Density-matrix conditions for a 10-site piece of the triangular lattice in the Hubbard model

The sites, with one orbital each, lie on a triangular grid:

   1
 2   3   4   5   6   7
   8       9      10

The 13 nearest-neighbour bonds are 1–2–…–7, 1–3, 2–8, 3–8, 4–9, 5–9, 6–10 and 7–10. The Hamiltonian is H = −t Σ hᵢⱼ + U Σ nᵢ↑nᵢ↓, where hᵢⱼ = Σσ (c†ᵢσ cⱼσ + h.c.) hops along a bond. Here t = 1 and U = 3, so energies are in units of t.

We bound E₀, the lowest energy of this finite lattice model with 10 electrons and any spin, by minimizing ⟨H⟩ under conditions that every two-electron density matrix obeys. The dual solutions are verified in interval arithmetic.

Bounds are rounded outwards (lower ones down, upper ones up, after a tiny safety margin that can shift even round values). Gaps, gains and their percentages come from the printed numbers.

The one-electron levels are −2.804, −2.327, −1.708, 0, 0.264, 0.629, 1, 1.346, 1.648 and 1.953, so 10 free electrons close a shell below a gap of 0.365. The best determinant found, which breaks spin symmetry with |n↑ − n↓| up to 0.73, gives E₀ ≤ −6.107 and a Lanczos vector of spin 0 over 63,504 determinants gives E₀ ≤ −7.071, a correlation energy of 0.964.

Averaged over spin rotations and the four permutations of the sites that preserve H, the one- and two-electron density matrices have 1331 distinct entries, which fix ⟨H⟩ and are tied by ⟨Σnᵢ⟩ = 10 and ⟨c†c(Σnᵢ − 10)⟩ = 0. Condition D asks for ⟨A†A⟩ ≥ 0 for every combination A of products cc, which gives blocks of 55 singlet and 45 triplet pairs. Alone, it lets all 45 electron pairs take the ground state of two electrons with the one-body terms divided by 9. That energy is at least −0.5748 for a singlet and −0.5701 for a triplet, so E₀ ≥ 45×(−0.5748) = −25.8660. This puts 7.53 electrons in one orbital.

Q does the same for c†c†, and G for c†c less a constant, with 100 charge and 100 spin operators. T1 and T2 ask for ⟨A†A + AA†⟩ ≥ 0 with A made of ccc or of c†cc, in which three-electron terms cancel; T2 has 1000 spin-½ and 450 spin-3/2 operators. Symmetry splits the blocks further.

conditions | largest block | seconds | E₀ ≥ | gap/correlation energy
DQ | 38 | 1.2 | −9.184 | 219%
DG | 66 | 2.4 | −7.731 | 68%
DQG | 66 | 2.5 | −7.532 | 48%
DQG + T1 | 184 | 9.3 | −7.311 | 25%
DQG + T2 terms within a bond | 66 | 3.3 | −7.531 | 48%
DQG + T2 terms on any two sites | 182 | 4.7 | −7.435 | 38%
DQG + T1 + T2 | 560 | 140 | −7.171 | 10%

The optima found violate the missing conditions by these lowest eigenvalues, for A with a unit vector of coefficients over distinct products of spin orbitals.

optimum | Q (singlet, triplet) | G (charge, spin) | T1 (spin ½, 3/2) | T2 (spin ½, 3/2)
D | −3.9, −3.9 | −16, −30 | −4.0, −4.0 | −30, −30
DQ | imposed | −0.39, −0.41 | −0.13, −0.11 | −0.54, −0.51
DG | −0.14, −0.013 | imposed | −0.18, −0.022 | −0.18, −0.050
DQG | imposed | imposed | −0.073, −0.030 | −0.075, −0.044
DQG + T1 | imposed | imposed | imposed | −0.026, −0.023

A most violated T2 operator at the DQG optimum has 0.1%, 58.0% and 41.9% of its weight on one, two and three sites. Of the 0.361 that T1 and T2 gain together, T1 alone brings 61% and T2 within bonds 0.3%. Taking one block out of DQG lowers its unrounded bound by 0.292 for G's spin block, 0.166 for Q's singlets, 0.148 for D's singlets, 0.065 for G's charge block and 0.011 for Q's triplets, and by under 0.001 for D's triplets. Some of the uncertified optimal moments compare with the symmetry-averaged trial state's as follows.

moment | DQ | DQG | all five | trial state
⟨n₁⟩ | 1.043 | 1.021 | 0.979 | 0.942
⟨n₂⟩ | 0.967 | 0.967 | 0.980 | 0.991
⟨n₃⟩ | 0.994 | 1.006 | 1.019 | 1.025
⟨n₄⟩ | 1.022 | 1.034 | 1.045 | 1.048
⟨n₅⟩ | 1.033 | 1.041 | 1.071 | 1.093
⟨n₁↑n₁↓⟩ | 0.084 | 0.106 | 0.090 | 0.070
⟨n₂↑n₂↓⟩ | 0.060 | 0.097 | 0.112 | 0.118
⟨n₃↑n₃↓⟩ | 0.071 | 0.129 | 0.152 | 0.160
⟨n₄↑n₄↓⟩ | 0.086 | 0.146 | 0.172 | 0.181
⟨n₅↑n₅↓⟩ | 0.093 | 0.149 | 0.184 | 0.202
⟨h₁₂⟩ | 0.985 | 0.928 | 0.954 | 0.972
⟨h₁₃⟩ | 0.655 | 0.678 | 0.686 | 0.702
⟨h₂₃⟩ | 0.594 | 0.539 | 0.413 | 0.316
⟨h₃₄⟩ | 1.072 | 1.060 | 1.124 | 1.133
⟨h₄₅⟩ | 0.458 | 0.621 | 0.531 | 0.487
⟨S₁·S₂⟩ | −0.477 | −0.254 | −0.299 | −0.336
⟨S₁·S₃⟩ | −0.198 | −0.131 | −0.170 | −0.206
⟨S₂·S₃⟩ | −0.158 | −0.020 | 0.024 | 0.068
⟨S₃·S₄⟩ | −0.519 | −0.237 | −0.268 | −0.266
natural occupation 4 | 1.728 | 1.491 | 1.652 | 1.732
natural occupation 5 | 1.344 | 1.220 | 1.094 | 1.000
natural occupation 6 | 0.695 | 0.867 | 0.918 | 0.989
natural occupation 7 | 0.220 | 0.291 | 0.203 | 0.182

As U varies, the first three rungs give these lower bounds.

U | best determinant | trial spin | E₀ ≤ | DQ | DG | DQG | last gap/correlation energy
−4 | −25.236 | 0 | −26.615 | −180.001 | −27.275 | −26.977 | 26%
1 | −10.512 | 0 | −10.671 | −11.163 | −10.749 | −10.717 | 29%
2 | −7.977 | 0 | −8.567 | −9.974 | −9.006 | −8.844 | 47%
4 | −4.790 | 0 | −5.936 | −8.573 | −6.742 | −6.534 | 52%
8 | −2.482 | 0 | −3.444 | −6.954 | −4.325 | −4.135 | 72%
16 | −1.248 | 0 | −1.810 | −5.239 | −2.389 | −2.297 | 87%